Ising model on the stuffed kagome lattice, with J₁, J₁′, J₂, W and h

The infinite stuffed kagome lattice consists of the integer points (x, y), of type A where x and y are both even and B elsewhere, with metric R² = x² + xy + y². Each site has a spin σ = ±1, and H = Σ J σᵢσⱼ + Σ W σᵢσⱼσₖ − Σ h σᵢ, counting each pair once, with couplings labelled by symmetry class. W acts on every image of the equilateral triangle (1,0), (0,1), (1,1) (1/2 per site).

class | R² | example | pairs per site
1 | 1 | (0,0) to (1,0), A–B | 3/2
1′ | 1 | (1,0) to (0,1), B–B | 3/2
2 | 3 | (0,0) to (1,1), A–B | 3/2

Bound the ground-state energy per site, E₀, for (J₁, J₁′, J₂, W, h) = (3, 1, −1, 1, 1), (−10, 1, 6, 2, 3) and (3, 2, −1, −1, 1).

With spatial averages M = ⟨σ⟩, C = ⟨σᵢσⱼ⟩ and T = ⟨σᵢσⱼσₖ⟩, the energy per site is E = (3/2)J₁C₁ + (3/2)J₁′C₁′ + (3/2)J₂C₂ + (1/2)WT − (1/4)hM_A − (3/4)hM_B. An inequality that holds in every state of a small cluster can be averaged over all the cluster's symmetry images. That makes it a linear constraint on these moments in any configuration, periodic or not. Below, a, b, c, … are the values on a cluster's sites, in order, and brackets give the classes of their pairs. Each step adds a constraint that the last optimum violates, and minimizes E again. The steps were picked from a wider search, with the final certificate known.

For (3, 1, −1, 1, 1), E = −(1/4)M_A − (3/4)M_B + (9/2)C₁ + (3/2)C₁′ − (3/2)C₂ + (1/2)T. Term by term, E ≥ −9 at the moments (M_A, M_B, C₁, C₁′, C₂, T) = (1, 1, −1, −1, 1, −1).
On the pair a (1,0), b (0,1) [types BB; in class 1′], L₁ = ⟨(1−a)(1−b)⟩ = 1 − 2M_B + C₁′ ≥ 0. It was −2 at the last optimum; now linear programming gives E ≥ −33/4 at (1, 0, −1, −1, 1, −1).
On (0,0), (1,1) [types AB; in class 2], L₂ = ⟨(1−a)(1+b)⟩ = 1 − M_A + M_B − C₂ ≥ 0. It was −1; now E ≥ −8 at (0, 0, −1, −1, 1, −1).
On the equilateral triangle a (0,0), b (1,0), c (0,1) [types ABB; ab, ac in class 1; bc in 1′], ⟨(a+b+c)²⟩ = 3 + 4C₁ + 2C₁′ ≥ 1, as the sum is odd, so L₃ = 1 + 2C₁ + C₁′ ≥ 0. It was −2; now E ≥ −6 at (1, 1, −1, 1, 1, −1).
On (0,0), (1,0) [types AB; in class 1], L₄ = ⟨(1−a)(1−b)⟩ = 1 − M_A − M_B + C₁ ≥ 0. It was −2; now E ≥ −11/2 at (−1, 1, −1, 1, 1, −1).
On (0,0), (1,0), (1,1) [types ABB; ab in 1; bc in 1′; ac in 2], (a+b−c)² ≥ 1 gives L₅ = 1 + C₁ − C₁′ − C₂ ≥ 0. It was −2; now E ≥ −13/3 at (1/3, 1/3, −1/3, −1/3, 1, −1).
The certificate is E + 13/3 = (1/4)L₁ + (11/6)L₃ + (1/4)L₄ + (7/12)L₅ + (11/12)(1 − C₂) + (1/2)(1 + T), in which no term is negative. From above, a search of periodic cells suggests σ = −1 only where x − y ≡ 0 mod 3 (12-site √3×√3 cell). Per cell 12 of 18, 12 of 18 and 0 of 18 pairs are antiparallel, which matches the optimum, so E₀ = −13/3.
Relative to the ordering energy (a uniformly random configuration’s energy minus this one’s), 13/3, the gap went 108%, 90%, 85%, 38%, 27%, 0, and dropping one constraint reopens it to 7.7% (L₁), 85% (L₃) or 27% (L₅). Dropping just L₄ costs nothing. For general couplings the multipliers are h/4 on L₁, (3J₁ + 3J₁′ − h)/6 on L₃, h/4 on L₄, (6J₁ − 12J₁′ + h)/12 on L₅, (12J₁′ − 6J₁ − 18J₂ − h)/12 on (1 − C₂) and W/2 on (1 + T). Varying h alone, the proof holds for 0 ≤ h ≤ 12.

For (−10, 1, 6, 2, 3), E = −(3/4)M_A − (9/4)M_B − 15C₁ + (3/2)C₁′ + 9C₂ + T. With L₁ to L₅, E ≥ −109/4 at (1, 0, 1, −1, −1, −1).
On the sites of L₂, L₆ = ⟨(1−a)(1−b)⟩ = 1 − M_A − M_B + C₂ ≥ 0. It was −1; now E ≥ −53/2 at (0, 0, 1, −1, −1, −1).
On the sites of L₃, (b+c−a)² ≥ 1 gives L₇ = 1 − 2C₁ + C₁′ ≥ 0. It was −2; now E ≥ −25 at (−1, 1, 1, 1, −1, −1).
On the sites of L₅, (a−b+c)² ≥ 1 gives L₈ = 1 − C₁ − C₁′ + C₂ ≥ 0. It was −2; now E ≥ −16 at (−1/3, 1/3, 1/3, −1/3, −1, −1).
The certificate is E + 16 = (3/4)L₁ + (3/4)L₆ + (21/4)L₇ + (9/2)L₈ + (15/4)(1 + C₂) + (1 + T). Take σ = −1 only at (0,0), (0,1), (3,1), (0,2), (1,2), with periods (2,2), (−2,4) (12-site √3×√3 cell). Per cell 6 of 18, 12 of 18 and 18 of 18 pairs are antiparallel, which matches the optimum, so E₀ = −16.
Relative to the ordering energy, 16, the gap went 70%, 66%, 56%, 0, and dropping one constraint reopens it to 6.3% (L₁), 6.3% (L₆), 66% (L₇) or 56% (L₈). The simpler choice of σ = +1 everywhere has moments (1, 1, 1, 1, 1, 1), so the certificate's nonzero terms are 1 + C₂ = 2 and 1 + T = 2, and it lies (15/4)·2 + 2 = 19/2 above the lower bound.

For (3, 2, −1, −1, 1), E = −(1/4)M_A − (3/4)M_B + (9/2)C₁ + 3C₁′ − (3/2)C₂ − (1/2)T. With L₁ to L₈, E ≥ −5 at (0, 0, 0, −1, 1, 1).
On (1,0), (0,1), (1,1) [types BBB; all pairs in class 1′], (a+b+c)² ≥ 1 gives L₉ = 1 + 3C₁′ ≥ 0. It was −2; now E ≥ −29/6 at (1/3, 1/3, −1/3, −1/3, 1, 1).
On (1,0), (0,1), (1,1) [types BBB; all pairs in class 1′; abc in T], L₁₀ = ⟨(1−a)(1−b)(1−c)⟩ = 1 − 3M_B + 3C₁′ − T ≥ 0. It was −2; now E ≥ −25/6 at (−1/3, −1/3, −1/3, −1/3, 1, 1).
The certificate is E + 25/6 = (1/4)L₂ + (13/6)L₃ + (1/6)L₅ + (1/3)L₁₀ + (13/12)(1 − C₂) + (1/6)(1 − T). Take σ = +1 only where x − y ≡ 0 mod 3 (12-site √3×√3 cell). Per cell 12 of 18, 12 of 18 and 0 of 18 pairs are antiparallel, which matches the optimum, so E₀ = −25/6.
Relative to the ordering energy, 25/6, the gap went 20%, 16%, 0, and dropping one constraint reopens it to 8.0% (L₂), 52% (L₃), 3.2% (L₅) or 16% (L₁₀). For general couplings the multipliers are h/4 on L₂, (3J₁ + 3J₁′ − 2h)/6 on L₃, (3J₁ − 6J₁′ + 4h)/6 on L₅, h/3 on L₁₀, (12J₁′ − 6J₁ − 18J₂ − 11h)/12 on (1 − C₂) and (−3W − 2h)/6 on (1 − T). Varying h alone, the proof holds for 3/4 ≤ h ≤ 3/2. Above 3/2 the structure is beaten by σ = −1 only where x − y ≡ 0 mod 3 (12-site √3×√3 cell), with moments (1/3, 1/3, −1/3, −1/3, 1, −1).

The searches whose results were kept took 0.3 s.